Temple and Schur bounds for Mn₄ as a cubane

Sites 1, 4 are Mn⁴⁺ (s = 3/2); sites 2, 3 are Mn³⁺ (s = 2). H = Σ J Sᵢ·Sⱼ over 6 bonds (model values, cm⁻¹):
J = 50 on 1–3
J = 44 on 1–4
J = 40 on 1–2, 2–4, 3–4
J = 20 on 2–3
Bound E(S), the lowest energy of total spin S, and find the ground state's spin.

Bounds are rounded outwards (lower ones down, upper ones up), and the squared elements w and the terms of Schur's sum are rounded up. Errors and differences come from the printed numbers.

With S(…) summing spins, H is H₀ = 44 S₁·S₄ + 20 S₂·S₃ + 40 S(1,4)·S(2,3) plus V = 10 S₁·S₃. If S(1,4) and S(2,3) have spins a and b, H₀ has Kambe's levels ε = 2 a(a+1) − 10 b(b+1) + 20 S(S+1) − 285. Also 10 S₁·S₃ ≥ −10×(3/2)×(2 + 1) = −45.

By Weyl, a sector's nth level is at least its nth ε − 45; ρ is this bound for n = 2. Its first Kambe state has ⟨H⟩ = η ≥ E, where each bond of V adds J × projection factors × the dot product of the groups it joins. V's squared elements w to other states follow from 6j symbols, and only nonzero ones are listed. Temple gives E ≥ η − Σw/(ρ − η) if η < ρ. The Schur complement gives E ≥ L if L < ρ and Σ w/(ε − 45 − L) ≤ η − L.

S = 1, 10 multiplets: (a, b) = (3, 4) at ε = −421, (2, 3) at −353, (3, 3) at −341, (1, 2) at −301, …
  η = −421 + 10×(1/2)×(1/2)×(−15) = −458.5, and ρ = −398.
  To (2, 3) at −353: w = 10²×27/28 < 96.43
  To (3, 3) at −341: w = 10²×27/112 < 24.11
  Temple: E ≥ −458.5 − 120.54/60.5 ≥ −460.50.
  Schur: L = −460.38 works, as 96.43/62.38 + 24.11/74.38 ≤ 1.546 + 0.325 = 1.871 ≤ 1.88.

S = 0, 4 multiplets: (a, b) = (3, 3) at ε = −381, (2, 2) at −333, (1, 1) at −301, (0, 0) at −285.
  η = −381 + 10×(1/2)×(1/2)×(−12) = −411, and ρ = −378.
  To (2, 2) at −333: w = 10²×9/5 = 180
  Temple: E ≥ −411 − 180/33 ≥ −416.46.
  Schur: L = −415.77 works, as 180/37.77 ≤ 4.766 ≤ 4.77.

Diagonalization certifies −459.85217 ≤ E(1) ≤ −459.85216. Errors from that upper end, relative to η − E ≈ −458.5 + 459.85216 = 1.35216, with Schur and Ritz keeping the lowest Kambe states exactly:
  Weyl: ≥ −466 (455%)
  Temple: ≥ −460.50 (48%)
  1 state: ≥ −460.38 (39%), ≤ −458.5 (100%)
  2 states: ≥ −459.902 (3.7%), ≤ −459.61 (18%)
  3 states: ≥ −459.865 (0.95%), ≤ −459.818 (2.5%)
  5 states: ≥ −459.85244 (0.021%), ≤ −459.85118 (0.072%)
Second-order perturbation theory, −458.5 − 96.43/68 − 24.11/80 ≈ −460.22, is too low by 27% of η − E.

For other spins Weyl gives E(2) ≥ −398 from (2, 4), E(3) ≥ −286 from (1, 4), E(4) ≥ −130 from (0, 4), and no less for the rest. So S = 1 is lowest, by between −415.77 + 459.85216 = 44.08216 and −411 + 459.85217 = 48.85217 cm⁻¹.